Adsorbed layer on the checkerboard lattice, with V₁, V₂ and V₄

The infinite checkerboard lattice consists of the integer points (x, y) with x + y odd, with metric R² = x² + y². Only symmetries that also keep the grid of points with x and y both even count. Each site has an occupation n = 0 or 1, and H = Σ V nᵢnⱼ, counting each pair once, with couplings labelled by symmetry class. The particles model adatoms on the bridge sites of an fcc(100) face, ignoring any lower symmetry of the substrate.

class | R² | example | pairs per site
1 | 2 | (1,0) to (0,1) | 2
2 | 4 | (−1,0) to (1,0) | 1
4 | 10 | (3,0) to (0,1) | 4

Bound the least energy per site E₀ at each coverage θ from 0 to 1/2, for (V₁, V₂, V₄) = (5, 2, −1), (20, 5, −2), (−5, 4, 1), (20, 17, −3) and (8, −1, −3).

With spatial averages θ = ⟨n⟩ and P = ⟨nᵢnⱼ⟩, the energy per site is E = 2V₁P₁ + V₂P₂ + 4V₄P₄. An inequality that holds in every state of a small cluster can be averaged over all the cluster's symmetry images. That makes it a linear constraint on these moments in any configuration, periodic or not. Below, a, b, c, … are the values on a cluster's sites, in order, and brackets give the classes of their pairs. Coexisting domains of two structures attain the chord between their points (θ, E). Kanamori's method proves a chord to be E₀ by writing E minus the chord as a sum of nonnegative terms.

For (5, 2, −1), E = 10P₁ + 2P₂ − 4P₄. A search of periodic cells suggests these structures, with moments (θ, P₁, P₂, P₄):
I: the empty lattice; (0, 0, 0, 0); E = 0
II: particles only where 3x + y ≡ 1 mod 8 (8-site cell); (1/4, 0, 0, 1/8); E = −1/2
III: particles only where y ≡ 0 mod 3 (6-site cell); (1/3, 0, 1/6, 1/6); E = −1/3
IV: particles only where 3x + y ≡ 1, 3 mod 8 (8-site cell); (1/2, 1/8, 1/4, 3/8); E = 1/4

On the 4-site cluster a (0,−1), b (1,0), c (3,0), d (0,1) [ab, bd in class 1; ad, bc in 2; ac, cd in 4], the integer N = a+b−c+d has ⟨N⟩ = 2θ and ⟨N²⟩ = 4θ + 4P₁ − 4P₄, so N(N−1) ≥ 0 gives L₁ = θ + 2P₁ − 2P₄ ≥ 0.
Chord I–II is exact, as E + 2θ = 2L₁ + 6P₁ + 2P₂ ≥ 0.
On the square a (0,−1), b (−1,0), c (1,0), d (0,1) [ab, ac, bd, cd in 1; ad, bc in 2], N = a+b+c+d has ⟨N⟩ = 4θ and ⟨N²⟩ = 4θ + 8P₁ + 4P₂, so (N−1)(N−2) ≥ 0 gives L₂ = 1 − 4θ + 4P₁ + 2P₂ ≥ 0.
Chord II–III is exact, as E − (2θ − 1) = 2L₁ + L₂ + 2P₁ ≥ 0.
On (1,0), (3,0), (0,1) [ac in 1; ab in 2; bc in 4], (a−b+c)(a−b+c−1) ≥ 0 gives L₃ = θ + P₁ − P₂ − P₄ ≥ 0.
Chord III–IV is exact, as E − ((7/2)θ − 3/2) = (3/2)L₁ + (3/2)L₂ + L₃ ≥ 0.

So at chemical potential μ the ground state has θ = 1/4 for −2 < μ < 2 and θ = 1/3 for 2 < μ < 7/2. A linear program at fixed θ also bounds E₀, starting from the range that the one-site moment leaves each term alone (Fréchet's inequalities). The table gives its bound at the θ of II, III and IV as larger clusters are admitted, and the worst gap there, relative to the 7/4 by which IV beats a random arrangement with the same θ, which has E = 2.

θ | 1/4 | 1/3 | 1/2 | gap
each term alone (Fréchet) | −1 | −4/3 | −2 | 129%
plus L on ≤ 3 sites | −1 | −4/3 | −2 | 129%
plus L on ≤ 4 sites | −1/2 | −1/3 | 1/4 | 0

For (20, 5, −2), E = 40P₁ + 5P₂ − 8P₄. The candidates are:
I: θ = 0, E = 0
II: θ = 1/4, E = −1
III: θ = 1/3, E = −1/2
V: particles only where x ≡ 1 mod 2 (2-site cell); (1/2, 0, 1/2, 0); E = 5/2

Chord I–II is exact, as E + 4θ = 4L₁ + 32P₁ + 5P₂ ≥ 0.
Chord II–III is exact, as E − (6θ − 5/2) = 4L₁ + (5/2)L₂ + 22P₁ ≥ 0.
Chord III–V is exact, as E − (18θ − 13/2) = (13/2)L₂ + 8L₃ + 6P₁ ≥ 0.
So θ = 1/4 for −4 < μ < 6 and θ = 1/3 for 6 < μ < 18. At θ = 1/2 the linear program's bound, with Fréchet's inequalities always kept, drops from 5/2 to −2 without L₂ and 1/2 without L₃. No other single L matters there.

For (−5, 4, 1), E = −10P₁ + 4P₂ + 4P₄. The candidates are:
I: θ = 0, E = 0
VI: particles only where x − y ≡ 0 mod 3 (6-site cell); (1/3, 1/6, 0, 0); E = −5/3
VII: particles only where x − y ≡ 1, 3 mod 8 (8-site cell); (1/2, 3/8, 1/4, 1/8); E = −9/4

On (−1,0), (1,0), (0,1) [ac, bc in 1; ab in 2], (a+b−c)(a+b−c−1) ≥ 0 gives L₄ = θ − 2P₁ + P₂ ≥ 0.
On the sites of L₁, N = a−b+c+d has ⟨N⟩ = 2θ and ⟨N²⟩ = 4θ − 4P₁ + 4P₄, so N(N−1) ≥ 0 gives L₅ = θ − 2P₁ + 2P₄ ≥ 0.
Chord I–VI is exact, as E + 5θ = 4L₄ + L₅ + 2P₄ ≥ 0.
On (0,−1), (3,0), (0,1) [ac in 2; ab, bc in 4], (a+b+c−1)(a+b+c−2) ≥ 0 gives L₆ = 1 − 3θ + P₂ + 2P₄ ≥ 0.
Chord VI–VII is exact, as E − (−(7/2)θ − 1/2) = (7/2)L₄ + (3/2)L₅ + (1/2)L₆ ≥ 0.
So θ = 1/3 for −5 < μ < −7/2. At θ = 1/2 the linear program's bound drops from −9/4 to −4 without L₄, −3 without L₅ and −5/2 without L₆. No other single L matters there.

For (20, 17, −3), E = 40P₁ + 17P₂ − 12P₄. The candidates are:
I: θ = 0, E = 0
II: θ = 1/4, E = −3/2
IV: θ = 1/2, E = 19/4

Chord I–II is exact, as E + 6θ = 6L₁ + 28P₁ + 17P₂ ≥ 0.
On the sites of L₆, (a−b+c)(a−b+c−1) ≥ 0 gives L₇ = θ + P₂ − 2P₄ ≥ 0.
Chord II–IV is exact, as E − (25θ − 31/4) = (9/2)L₁ + (31/4)L₂ + (3/2)L₇ ≥ 0.
So θ = 1/4 for −6 < μ < 25. At θ = 1/2 the linear program's bound drops from 19/4 to −3 without L₂ and 4 without L₇. No other single L matters there.

For (8, −1, −3), E = 16P₁ − P₂ − 12P₄. The candidates are:
I: θ = 0, E = 0
III: θ = 1/3, E = −13/6
IV: θ = 1/2, E = −11/4

Chord I–III is exact, as E + (13/2)θ = (11/2)L₁ + L₃ + 4P₁ ≥ 0.
Chord III–IV is exact, as E − (−(7/2)θ − 1) = (9/2)L₁ + L₂ + 3L₃ ≥ 0.
So θ = 1/3 for −13/2 < μ < −7/2. At θ = 1/2 the linear program's bound drops from −11/4 to −13/4 without L₂ and −7/2 without L₃. No other single L matters there.

The searches whose results were kept took 0.01 s, with candidate clusters and inequalities already listed.